The Neumann gap of a polyomino of 21 squares

· · · A B · ·
· · · C D E F
· · G H I · ·
· · J K L · ·
M N O P Q · ·
· R · S T U ·

With ∂ψ/∂n = 0 on the boundary of these 21 unit squares, the continuum −∇² has λ₁ = 0. Bound λ₂. Does the Payne–Weinberger bound for convex regions survive?

Bounds are rounded outwards (lower ones down, upper ones up). Widths come from the printed bounds.

Let m be the mean of ψ on a square. Over adjacent pairs, Σ(m − m′)² ≤ ∫|∇ψ|², and the variance within the squares is at most ∫|∇ψ|²/π². Adding the variances between and within them gives 1/λ₂ ≤ 1/a + 1/π², where a is the gap of the squares' graph Laplacian.

Dropping BD, DI, JK, KL, OP, PQ and ST leaves a tree. Join every pair of squares by its path. By Cauchy–Schwarz, 21/a is at most the largest total length of the paths through one link.

link | smaller side | sizes | each side's summed distances to it | total length
GH | GJMNOR | 6, 15 | 14, 36 | 6×15 + 15×14 + 6×36 = 516
GJ | JMNOR | 5, 16 | 9, 51 | 5×16 + 16×9 + 5×51 = 479
CH | ABCDEF | 6, 15 | 9, 41 | 6×15 + 15×9 + 6×41 = 471
HI | ILQTU | 5, 16 | 10, 41 | 5×16 + 16×10 + 5×41 = 445
JO | MNOR | 4, 17 | 5, 67 | 4×17 + 17×5 + 4×67 = 421
IL | LQTU | 4, 17 | 6, 57 | 4×17 + 17×6 + 4×57 = 398
NO | MNR | 3, 18 | 2, 84 | 3×18 + 18×2 + 3×84 = 342
LQ | QTU | 3, 18 | 3, 74 | 3×18 + 18×3 + 3×74 = 330
CD | DEF | 3, 18 | 3, 59 | 3×18 + 18×3 + 3×59 = 285
HK | KPS | 3, 18 | 3, 50 | 3×18 + 18×3 + 3×50 = 258
QT | TU | 2, 19 | 1, 92 | 2×19 + 19×1 + 2×92 = 241
DE | EF | 2, 19 | 1, 77 | 2×19 + 19×1 + 2×77 = 211
KP | PS | 2, 19 | 1, 68 | 2×19 + 19×1 + 2×68 = 193
AC | AB | 2, 19 | 1, 62 | 2×19 + 19×1 + 2×62 = 181
TU | U | 1, 20 | 0, 111 | 20 + 111 = 131
MN | M | 1, 20 | 0, 103 | 20 + 103 = 123
NR | R | 1, 20 | 0, 103 | 20 + 103 = 123
EF | F | 1, 20 | 0, 96 | 20 + 96 = 116
PS | S | 1, 20 | 0, 87 | 20 + 87 = 107
AB | B | 1, 20 | 0, 81 | 20 + 81 = 101

So a ≥ 7/172 and λ₂ ≥ 0.0405. The full Laplacian has the diagonal (2, 2, 3, 4, 2, 1, 2, 4, 3, 3, 4, 3, 1, 3, 3, 4, 3, 1, 2, 3, 1). With 0.144 taken off it, the pivots are 1.86, 1.32, 2.10, 2.15, 1.39, 0.137, 1.86, 2.19, −0.344, 2.86, 5.74, 4.63, 0.856, 1.69, 1.86, 3.10, 2.38, 0.039, 1.17, 1.21, 0.029. Only I's is negative, so a > 0.144 and λ₂ ≥ 0.141. From above, try a bilinear ψ with these corner values:

  ·   ·   ·  16  17  17   ·   ·
  ·   ·   ·  14  15  17  22  24
  ·   ·   1   6  10  14  22  24
  ·   ·  −2   0   3   4   ·   ·
−21 −19 −11  −6  −4  −3   ·   ·
−21 −19 −16  −9  −8  −8 −10   ·
  · −19 −20  −9  −9 −10 −10   ·

Summed from A to U, ∫|∇ψ|² = (30 + 16 + 300 + 154 + 276 + 24 + 204 + 328 + 480 + 420 + 292 + 300 + 24 + 244 + 316 + 88 + 124 + 46 + 4 + 16 + 16)/6 = 617, ∫ψ² = (8664 + 9808 + 4704 + 7132 + 12792 + 19056 + 156 + 976 + 2400 + 1020 + 256 + 150 + 14412 + 9622 + 4126 + 1684 + 1252 + 12340 + 2758 + 2764 + 3256)/36 = 9944/3 and ∫ψ = 3/2. Without its mean, ψ gives λ₂ ≤ 0.187. On triangles of diameter h, Crouzeix–Raviart elements with Liu's correction, and conforming linear ones, give these lower and upper bounds:

h | edges | lower | upper | width/upper | time
1 | 141 | 0.156 | 0.187 | 17% | 20 ms
1/2 | 534 | 0.164 | 0.177 | 7.3% | 30 ms
1/4 | 2076 | 0.1679 | 0.1727 | 2.8% | 60 ms
1/8 | 8184 | 0.1693 | 0.1712 | 1.1% | 0.5 s (also bounding λ₃ to λ₆)

The farthest corners are 7 apart across and 4 in height. For a convex region, Payne and Weinberger would give λ₂ ≥ π²/65 ≥ 0.151. Here it happens to hold, since λ₂ ≥ 0.1693.